Temple's bound with a proved gap for a 14-site piece of the square lattice in the Hubbard model

The sites, with one orbital each, lie on a square grid:

 1   2   3   4   5   6
 7   8   9  10  11  12
        13  14

The 19 nearest-neighbour bonds are 1–2–3–4–5–6, 7–8–9–10–11–12, 13–14, 1–7, 2–8, 3–9, 4–10, 5–11, 6–12, 9–13 and 10–14. The Hamiltonian is H = −t Σ hᵢⱼ + U Σ nᵢ↑nᵢ↓, where hᵢⱼ = Σσ (c†ᵢσ cⱼσ + h.c.) hops along a bond. Here t = 1 and U = 6, so energies are in units of t.

With three electrons and total spin 1/2, this finite lattice model has 910 multiplets, with energies E₀ ≤ E₁ ≤ …. We bound E₀ from both sides, using only products of the Hamiltonian with vectors.

Bounds are rounded outwards: lower ones (including Temple's ρ) down, and upper ones (the mean energies) up. Differences and percentages come from the printed numbers.

Temple's inequality says that a state with mean energy m and variance σ² gives E₀ ≥ m − σ²/(ρ − m), provided that m < ρ ≤ E₁. It follows from ⟨(H − E₀)(H − ρ)⟩ ≥ 0. A Ritz value for E₁ is an upper bound, so it can't serve as ρ. But the repulsion is positive, so no level Eⱼ falls as U grows, and at U = 0 all are known. The one-electron levels are ±2.9666, ±2.2652, ±1.7407, ±1.1556, ±0.6929, ±0.3778 and ±0.2826. Listing their occupations from the lowest up, the free doublets begin:

level | occupations | energy
E₀ | 21 | −8.1984
E₁ | 201 | −7.6739
E₂ | 12 | −7.4970
E₃ | 2001 | −7.0888
E₄–E₅ | 111 | −6.9725

The free E₁ gives ρ = −7.674, but at U = 6 the best trial state has m = −7.709419, which leaves little room. So start from E₂ ≥ −7.498 and raise U in steps, with the start and the steps planned from the numerical low spectrum up to the final U. Eⱼ ≥ x means that at most j levels lie below x, so finding i of them in a window under x leaves at most j − i below the window, there and at all larger U. Residuals verify each value to 10⁻⁴ (<0.01 s in all, without the planning).

U | known | eigenvalues found below that | conclusion
1.35 | E₂ ≥ −7.498 | −7.5017 | E₁ ≥ −7.502

So ρ = −7.502 is valid at U = 6. The trial states are Lanczos vectors grown from the free ground doublet, which has Σ⟨nᵢ↑nᵢ↓⟩ = 2×0.0017 + 2×0.0119 + 2×0.0162 + 2×0.0018 + 2×0.0151 + 2×0.0356 + 2×0.0021 = 0.1688, and so m ≈ −8.1984 + 6×0.1688. The tridiagonal matrix begins with −7.19, 3.50, −0.62, −0.48, 1.64 on its diagonal and 2.25, 2.81, 3.16, 3.92 beside it. Lehmann's bound is Temple's for the vector of the same Krylov space that makes it highest. Widths are shares of the 0.524 that m gains in all.

Lanczos steps | m ≥ E₀ | σ² | ρ − m | Temple | width | Lehmann | width
0 | −7.185 | 5.05 | −0.317 | no bound | – | no bound | –
1 | −7.639 | 0.308 | 0.137 | −9.89 | 430% | −9.78 | 409%
2 | −7.687 | 0.0739 | 0.185 | −8.09 | 77% | −8.01 | 62%
3 | −7.7001 | 0.0349 | 0.1981 | −7.88 | 34% | −7.82 | 23%
4 | −7.705 | 0.0155 | 0.203 | −7.782 | 15% | −7.750 | 8.6%
6 | −7.7088 | 0.00243 | 0.2068 | −7.721 | 2.3% | −7.7160 | 1.4%
8 | −7.70936 | 0.000326 | 0.20736 | −7.7110 | 0.31% | −7.71031 | 0.18%
10 | −7.709413 | 0.000032 | 0.207413 | −7.70957 | 0.030% | −7.709510 | 0.019%
12 | −7.709419 | 0.0000028 | 0.207419 | −7.709433 | 0.0027% | −7.709429 | 0.0019%

Taking E₀ ≈ −7.709419, after three steps the upper bound is off by 0.0093 and Temple's by 0.17. The inequality allows the admixed states to sit at ρ, 0.207 above E₀, while their typical excitation energy σ²/(m − E₀) is 0.0349/0.0093 ≈ 3.8. The numerical E₁ ≈ −7.286 in place of ρ would narrow Temple's last bracket by a factor of 2.04. Temple's last bound is −7.709433, and Lehmann's best gives −7.709429 ≤ E₀ ≤ −7.709419. This doublet is nondegenerate, with the next at least 0.207419 higher.